Ground-state phase diagram of the Ising model on the rhombohedral lattice of chains

The infinite rhombohedral lattice of chains consists of the integer points (x, y, z) with x − y ≡ z mod 3, with metric R² = 10x² + 10xy + 10y² + z². Each site has a spin σ = ±1, and H = Σ J σᵢσⱼ − Σ h σᵢ, counting each pair once, with couplings labelled by symmetry class.

class | R² | example | pairs per site
1 | 9 | (0,0,0) to (0,0,3) | 1
2 | 11 | (0,0,0) to (1,0,1) | 3
3 | 14 | (0,0,0) to (0,1,2) | 3

Bound the ground-state energy per site, E₀, for all real J₁, J₂, J₃ and h.

With spatial averages M = ⟨σ⟩ and C = ⟨σᵢσⱼ⟩, the energy per site is E = −hM + J₁C₁ + 3J₂C₂ + 3J₃C₃. An inequality that holds in every state of a small cluster can be averaged over all the cluster's symmetry images. That makes it a linear constraint on these moments in any configuration, periodic or not. Below, a, b, c, … are the values on a cluster's sites, in order, and brackets give the classes of their pairs. A star marks the image under reversal of all spins.

On the pair a (0,0,0), b (0,1,2) [in class 3], L₁ = ⟨(1−a)(1−b)⟩ = 1 − 2M + C₃ ≥ 0.
On (0,0,0), (1,0,1) [in class 2], L₂ = ⟨(1−a)(1−b)⟩ = 1 − 2M + C₂ ≥ 0.
On (0,0,0), (0,0,3) [in class 1], L₃ = ⟨(1−a)(1−b)⟩ = 1 − 2M + C₁ ≥ 0.
On the triangle a (0,0,0), b (1,0,1), c (0,0,3) [ac in class 1; ab in 2; bc in 3], ⟨(b+c−a)²⟩ = 3 − 2C₁ − 2C₂ + 2C₃ ≥ 1, as the sum is odd, so L₄ = 1 − C₁ − C₂ + C₃ ≥ 0.
On the sites of L₄, (a+b−c)² ≥ 1 gives L₅ = 1 − C₁ + C₂ − C₃ ≥ 0.
On (0,0,0), (1,0,1), (0,1,2) [ab, bc in 2; ac in 3], (a−b+c)² ≥ 1 gives L₆ = 1 − 2C₂ + C₃ ≥ 0.
On the sites of L₆, (a+b+c)² ≥ 1 gives L₇ = 1 + 2C₂ + C₃ ≥ 0.
On the sites of L₄, (a−b+c)² ≥ 1 gives L₈ = 1 + C₁ − C₂ − C₃ ≥ 0.
On the sites of L₄, (a+b+c)² ≥ 1 gives L₉ = 1 + C₁ + C₂ + C₃ ≥ 0.
On the tetrahedron a (0,0,0), b (1,0,1), c (0,1,2), d (0,0,3) [ad in 1; ab, bc, cd in 2; ac, bd in 3], ⟨(a+b+c+d−1)²⟩ = 5 − 8M + 2C₁ + 6C₂ + 4C₃ ≥ 1, so L₁₀ = 2 − 4M + C₁ + 3C₂ + 2C₃ ≥ 0.

These and their starred images enclose a polytope with 11 vertices, listed here up to reversal. As E is linear, its least value at a vertex bounds E₀ from below.

vertex | k with Lₖ = 0 | M | C₁ | C₂ | C₃ | E
I | 1, 2, 3, 4, 5, 6, 8 | 1 | 1 | 1 | 1 | J₁ + 3J₂ + 3J₃ − h
II | 3, 3*, 6, 8, 9 | 0 | −1 | 1/3 | −1/3 | J₂ − J₁ − J₃
III | 2, 2*, 3, 3*, 5, 7, 8, 9, 10, 10* | 0 | −1 | −1 | 1 | 3J₃ − J₁ − 3J₂
IV | 1, 2, 4, 5, 7, 10 | 1/3 | 1 | −1/3 | −1/3 | (3J₁ − 3J₂ − 3J₃ − h)/3
V | 1, 2, 3, 10 | 1/2 | 0 | 0 | 0 | −h/2
VI | 1, 1*, 4, 6, 7, 9, 10, 10* | 0 | 0 | 0 | −1 | −3J₃
VII | 1, 3, 6, 9, 10 | 1/5 | −3/5 | 1/5 | −3/5 | (3J₂ − 3J₁ − 9J₃ − h)/5

Periodic structures realize these:
I: σ = +1 everywhere.
II: σ = −1 only where x + z ≡ 0 mod 2 (2-site cell).
III: σ = −1 only where z ≡ 0 mod 2 (2-site cell).
IV: σ = −1 only where z ≡ 0 mod 3 (3-site cell).
V: σ = −1 only where z ≡ 0 mod 4 (4-site cell).
VI: σ = −1 only where z ≡ 0, 1 mod 4 (4-site cell).
VII: σ = −1 only where z ≡ 0, 1 mod 5 (5-site cell).

As all 11 are realized, the bound is always exact. A realized vertex is a ground state wherever no adjacent vertex (in brackets) is lower, for example:
V: 2J₁ + 6J₂ + 6J₃ ≥ h (I), 6J₃ + h ≥ 2J₁ + 6J₂ (III), 6J₁ + h ≥ 6J₂ + 6J₃ (IV), 2J₂ + h ≥ 2J₁ + 6J₃ (VII).
VI: J₁ + 3J₂ + 6J₃ ≥ h (I), J₁ + 3J₂ + 6J₃ + h ≥ 0 (I*), 6J₃ ≥ J₁ + 3J₂ (III), 3J₁ + 6J₃ ≥ 3J₂ + h (IV), 3J₁ + 6J₃ + h ≥ 3J₂ (IV*), 3J₂ + 6J₃ ≥ 3J₁ + h (VII), 3J₂ + 6J₃ + h ≥ 3J₁ (VII*).
VII: 2J₁ + 3J₂ + 6J₃ ≥ h (I), 2J₂ + 4J₃ + h ≥ 2J₁ (II), 24J₃ + h ≥ 2J₁ + 18J₂ (III), 2J₁ + 6J₃ ≥ 2J₂ + h (V), 3J₁ + h ≥ 3J₂ + 6J₃ (VI).

The last table starts from the box in which each moment has its own range, and admits the Lₖ by cluster size. It counts the region's vertices and those that a structure realizes. The searches whose results were kept took under 0.01 s, with candidate clusters and inequalities already listed.

inequalities | vertices | realized | relative volume
none | 16 | 2 | 12.3
up to 2 sites | 9 | 3 | 3.07
up to 3 sites | 11 | 9 | 1.05
up to 4 sites | 11 | 11 | 1.00